Solvable potentials from below for a quadratic-plus-quartic potential on the line

(a) A particle on the line has H = −d²/dx² + V with V = x⁴/2 − x²/2 (ħ²/2m = 1). E₀ < E₁ < … are its levels among odd states. Bound the first levels from below, each by its own solvable potential, and enclose the spacing E₁ − E₀.
(b) As in (a), with V = x⁴/2 − x².
(c) As in (a), with V = x⁴/2 − 2x².

Bounds are rounded outwards (lower ones down, upper ones up). Percentages and bounds on E₁ − E₀ come from the rounded numbers as printed.

(a) Writing ψ = xf(|x|) makes f a radial function in 3 dimensions, with ∇²f = f″ + 2f′/x and weight x². Below, x stands for |x|.

By the min–max principle, V ≥ V₀ + C everywhere puts each level at least C above the matching level of V₀. The best V₀ can differ for each n.

Level n = 0. The harmonic potential V₀ = x² has levels eₙ = 4n + 3. Since
  V − V₀ + 9/8 = x⁴/2 − 3x²/2 + 9/8 = (1/2)(x² − 3/2)² ≥ 0
min–max gives E₀ ≥ 3 − 9/8 = 15/8.

Level n = 1. The harmonic potential V₀ = 9x²/4 has levels eₙ = (3/2)(4n + 3). Since
  V − V₀ + 19/5 = x⁴/2 − 11x²/4 + 19/5 = (1/2)(x² − 11/4)² + 3/160 ≥ 0
min–max gives E₁ ≥ 21/2 − 19/5 = 67/10.

Level n = 2. With the same comparison to V₀ = 9x²/4, min–max gives E₂ ≥ 33/2 − 19/5 = 127/10.

Upper bounds. The eigenvalues of H on any two-dimensional subspace, its Ritz values, lie above E₀ and E₁ in turn. Take φ = e^(−3x²/4) and the orthogonal χ = (x² − 1)φ. Matrix elements are taken as (g, Hh) = ∫(g′h′ + Vgh). Averaging over the normalized φ², ⟨xⁿ⁺²⟩/⟨xⁿ⟩ = (n + 3)/3, so ⟨x²⟩ = 1, ⟨x⁴⟩ = 5/3, ⟨x⁶⟩ = 35/9 and ⟨x⁸⟩ = 35/3. Then
  (φ, Hφ) = ⟨x⁴/2 + 7x²/4⟩ = 5/6 + 7/4 = 31/12
  (φ, Hχ) = ⟨x⁶/2 + 5x⁴/4 − 19x²/4⟩ = 35/18 + 25/12 − 19/4 = −13/18
  (χ, Hχ) = ⟨x⁸/2 + 3x⁶/4 − 9x⁴ + 47x²/4⟩ = 35/6 + 35/12 − 15 + 47/4 = 11/2
  ‖χ‖² = ⟨x⁴ − 2x² + 1⟩ = 5/3 − 2 + 1 = 2/3
The Ritz values solve (E − 31/12)(E − 33/4) = 169/216, so E₀ ≤ 65/12 − √((17/6)² + 169/216) < 2.45 and E₁ ≤ 65/12 + √((17/6)² + 169/216) < 8.39.

So 1.87 ≤ E₀ ≤ 2.45 and 6.70 ≤ E₁ ≤ 8.39, which gives 4.25 ≤ E₁ − E₀ ≤ 6.52. Numerically (not certified) the levels are 2.417, 8.237 and 15.507, so the lower bounds 1.87, 6.70 and 12.70 miss by 9.4%, 26% and 48% of the first spacing.

(b) Level n = 0. The harmonic potential V₀ = x² has levels eₙ = 4n + 3. Since
  V − V₀ + 2 = x⁴/2 − 2x² + 2 = (1/2)(x² − 2)² ≥ 0
min–max gives E₀ ≥ 3 − 2 = 1.

Level n = 1. The harmonic potential V₀ = 16x²/9 has levels eₙ = (4/3)(4n + 3). Since
  V − V₀ + 31/8 = x⁴/2 − 25x²/9 + 31/8 = (1/2)(x² − 25/9)² + 11/648 ≥ 0
min–max gives E₁ ≥ 28/3 − 31/8 = 131/24.

Level n = 2. The harmonic potential V₀ = 9x²/4 has levels eₙ = (3/2)(4n + 3). Since
  V − V₀ + 16/3 = x⁴/2 − 13x²/4 + 16/3 = (1/2)(x² − 13/4)² + 5/96 ≥ 0
min–max gives E₂ ≥ 33/2 − 16/3 = 67/6.

Upper bounds. Take φ = e^(−3x²/4) and the orthogonal χ = (x² − 1)φ. Averaging over the normalized φ², ⟨xⁿ⁺²⟩/⟨xⁿ⟩ = (n + 3)/3, so ⟨x²⟩ = 1, ⟨x⁴⟩ = 5/3, ⟨x⁶⟩ = 35/9 and ⟨x⁸⟩ = 35/3. Then
  (φ, Hφ) = ⟨x⁴/2 + 5x²/4⟩ = 5/6 + 5/4 = 25/12
  (φ, Hχ) = ⟨x⁶/2 + 3x⁴/4 − 17x²/4⟩ = 35/18 + 5/4 − 17/4 = −19/18
  (χ, Hχ) = ⟨x⁸/2 + x⁶/4 − 8x⁴ + 45x²/4⟩ = 35/6 + 35/36 − 40/3 + 45/4 = 85/18
  ‖χ‖² = ⟨x⁴ − 2x² + 1⟩ = 5/3 − 2 + 1 = 2/3
The Ritz values solve (E − 25/12)(E − 85/12) = 361/216, so E₀ ≤ 55/12 − √((5/2)² + 361/216) < 1.77 and E₁ ≤ 55/12 + √((5/2)² + 361/216) < 7.40.

So 1.00 ≤ E₀ ≤ 1.77 and 5.45 ≤ E₁ ≤ 7.40, which gives 3.68 ≤ E₁ − E₀ ≤ 6.40. Numerically (not certified) the levels are 1.745, 7.182 and 14.109, so the lower bounds 1.00, 5.45 and 11.16 miss by 14%, 32% and 54% of the first spacing.

(c) Level n = 0. The harmonic potential V₀ = x²/4 has levels eₙ = (1/2)(4n + 3). Since
  V − V₀ + 81/32 = x⁴/2 − 9x²/4 + 81/32 = (1/2)(x² − 9/4)² ≥ 0
min–max gives E₀ ≥ 3/2 − 81/32 = −33/32.

Level n = 1. The harmonic potential V₀ = x² has levels eₙ = 4n + 3. Since
  V − V₀ + 9/2 = x⁴/2 − 3x² + 9/2 = (1/2)(x² − 3)² ≥ 0
min–max gives E₁ ≥ 7 − 9/2 = 5/2.

Level n = 2. The harmonic potential V₀ = 9x²/4 has levels eₙ = (3/2)(4n + 3). Since
  V − V₀ + 289/32 = x⁴/2 − 17x²/4 + 289/32 = (1/2)(x² − 17/4)² ≥ 0
min–max gives E₂ ≥ 33/2 − 289/32 = 239/32.

Upper bounds. Take φ = e^(−2x²/3) and the orthogonal χ = (x² − 9/8)φ. Averaging over the normalized φ², ⟨xⁿ⁺²⟩/⟨xⁿ⟩ = 3(n + 3)/8, so ⟨x²⟩ = 9/8, ⟨x⁴⟩ = 135/64, ⟨x⁶⟩ = 2835/512 and ⟨x⁸⟩ = 76545/4096. Then
  (φ, Hφ) = ⟨x⁴/2 − 2x²/9⟩ = 135/128 − 1/4 = 103/128
  (φ, Hχ) = ⟨x⁶/2 − 113x⁴/144 − 29x²/12⟩ = 2835/1024 − 1695/1024 − 87/32 = −411/256
  (χ, Hχ) = ⟨x⁸/2 − 97x⁶/72 − 1613x⁴/384 + 311x²/32⟩ = 76545/8192 − 30555/4096 − 72585/8192 + 2799/256 = 16209/4096
  ‖χ‖² = ⟨x⁴ − 9x²/4 + 81/64⟩ = 135/64 − 81/32 + 81/64 = 27/32
The Ritz values solve (E − 103/128)(E − 1801/384) = 18769/6144, so E₀ ≤ 1055/384 − √((373/192)² + 18769/6144) < 0.2 and E₁ ≤ 1055/384 + √((373/192)² + 18769/6144) < 5.4.

So −1.1 ≤ E₀ ≤ 0.2 and 2.5 ≤ E₁ ≤ 5.4, which gives 2.3 ≤ E₁ − E₀ ≤ 6.5. Numerically (not certified) the levels are 0.09, 4.92 and 11.16, so the lower bounds −1.1, 2.5 and 7.4 miss by 25%, 50% and 78% of the first spacing.